Ground-state phase diagram of the 4-state Potts model on the spinel cation lattice

The infinite spinel cation lattice has sites (1,1,−3), (3,−1,−1) of type A and (0,0,0), (2,2,0), (2,0,2), (0,2,2) of type B, repeated with periods (4,4,0), (4,0,4) and (0,4,4), with metric R² = x² + y² + z². Each site has one of 4 colours s, and H = Σ J δ(sᵢ, sⱼ), counting each pair once, with couplings labelled by symmetry class.

class | R² | example | pairs per site
1 | 8 | (0,0,0) to (2,2,0), B–B | 2
2 | 11 | (−3,1,1) to (0,0,0), A–B | 4

Bound the ground-state energy per site, E₀, for all real J₁ and J₂.

With spatial averages P = ⟨δ(sᵢ, sⱼ)⟩, the energy per site is E = 2J₁P₁ + 4J₂P₂. An inequality that holds in every state of a small cluster can be averaged over all the cluster's symmetry images. That makes it a linear constraint on these moments in any configuration, periodic or not. Below, a, b, c, … are the values on a cluster's sites, in order, and brackets give the classes of their pairs.

On the triangle a (0,0,0), b (−3,1,1), c (0,2,2) [ac in class 1; ab, bc in 2], weights 1, −1, 1 give ⟨Σ N²⟩ = 3 + 2P₁ − 4P₂ ≥ 1, or L₁ = 1 + P₁ − 2P₂ ≥ 0. Here N is the total weight of the sites of one colour, and 4 integers with a given sum have the least Σ N² when as equal as possible.
On the tetrahedron a (3,−1,−1), b (0,0,0), c (2,2,0), d (2,0,2) [bc, bd, cd in 1; ab, ac, ad in 2], weights −1, 1, 1, 1 give ⟨Σ N²⟩ = 4 + 6P₁ − 6P₂ ≥ 1+1, or L₂ = 1 + 3P₁ − 3P₂ ≥ 0.
On (3,−1,−1), (0,0,0), (3,3,3) [ab in 2; bc in a further class 5′, with R² = 27; ac in a further class 6, with R² = 32], weights 1, 1, −1 give ⟨Σ N²⟩ = 3 + 2P₂ − 2P₅′ − 2P₆ ≥ 1, or 1 + P₂ − P₅′ − P₆ ≥ 0. On the tetrahedron a (0,0,0), b (5,1,1), c (1,5,1), d (1,1,5) [ab, ac, ad in a further class 5, with R² = 27; bc, bd, cd in 6], weights −1, 1, 1, 1 give ⟨Σ N²⟩ = 4 − 6P₅ + 6P₆ ≥ 1+1, or 1 − 3P₅ + 3P₆ ≥ 0. On a (3,−1,−1), b (0,0,0), c (2,2,0), d (2,0,2), e (0,2,2) [bc, bd, be, cd, ce, de in 1; ab, ac, ad in 2; ae in 5′], unit weights give ⟨Σ N²⟩ = 5 + 12P₁ + 6P₂ + 2P₅′ ≥ 4+1+1+1, or −1 + 6P₁ + 3P₂ + P₅′ ≥ 0. On a (1,1,−3), b (0,0,0), c (2,2,0), d (1,−3,1), e (5,1,1), f (2,0,2) [bc, bf, cf in 1; ab, ac, bd, ce, df, ef in 2; af, be, cd in 5; ad, ae, de in 6], unit weights give ⟨Σ N²⟩ = 6 + 6P₁ + 12P₂ + 6P₅ + 6P₆ ≥ 4+4+1+1, or −2 + 3P₁ + 6P₂ + 3P₅ + 3P₆ ≥ 0. Adding these four with weights 6, 1, 6 and 1 cancels P₅, P₅′ and P₆ and leaves L₃ = −1 + 39P₁ + 30P₂ ≥ 0.

These, with the obvious P₁ ≥ 0, 1 − P₁ ≥ 0 and P₂ ≥ 0, enclose a polygon with 6 vertices. As E is linear, its least value at a vertex bounds E₀ from below.

vertex | k with Lₖ = 0 | P₁ | P₂ | E
I | 1 | 1 | 1 | 2J₁ + 4J₂
II | – | 1 | 0 | 2J₁
III | 2 | 0 | 1/3 | 4J₂/3
IV | 1, 2 | 1/3 | 2/3 | (2J₁ + 8J₂)/3
V | 3 | 1/39 | 0 | 2J₁/39
VI | 3 | 0 | 1/30 | 2J₂/15

Periodic structures realize these:
I: colour 1 everywhere.
II: colour 1 where x ≡ 3 mod 4; colour 2 for 1; otherwise colour 3 (6-site cell).
III: colour 1 at (2,0,2), (0,4,4), (0,0,8); colour 2 at (0,2,−6), (0,0,0), (−6,2,0), (5,1,1); colour 3 at (2,0,−6), (0,−2,−2), (3,−1,−1), (2,2,0), (3,3,3); otherwise colour 4, with periods (4,0,4), (0,8,0), (−4,4,8) (18-site cell).

No structure was found for IV, V or VI, so the bounds do not meet everywhere. At J₁ = 3, J₂ = 1, for example, VI and III give 2/15 ≤ E₀ ≤ 4/3, a gap of 14% of the range of the realized vertices' energies, 4/3 to 10. A structure found away from the vertices narrows this gap. A realized vertex is a ground state wherever no adjacent vertex (in brackets) is lower:
I: J₂ ≤ 0 (II), J₁ + J₂ ≤ 0 (IV).
II: J₂ ≥ 0 (I), J₁ ≤ 0 (V).
III: J₁ + 2J₂ ≥ 0 (IV), J₂ ≤ 0 (VI).

The last table starts from the box in which each moment has its own range, and admits the Lₖ by cluster size. It counts the region's vertices and those that a structure realizes. The searches whose results were kept took 0.07 s, with candidate clusters and inequalities already listed.

inequalities | vertices | realized | relative area
none | 4 | 2 | 1.39
up to 3 sites | 4 | 2 | 1.04
up to 4 sites | 5 | 3 | 1.001
up to 6 sites | 6 | 3 | 1.000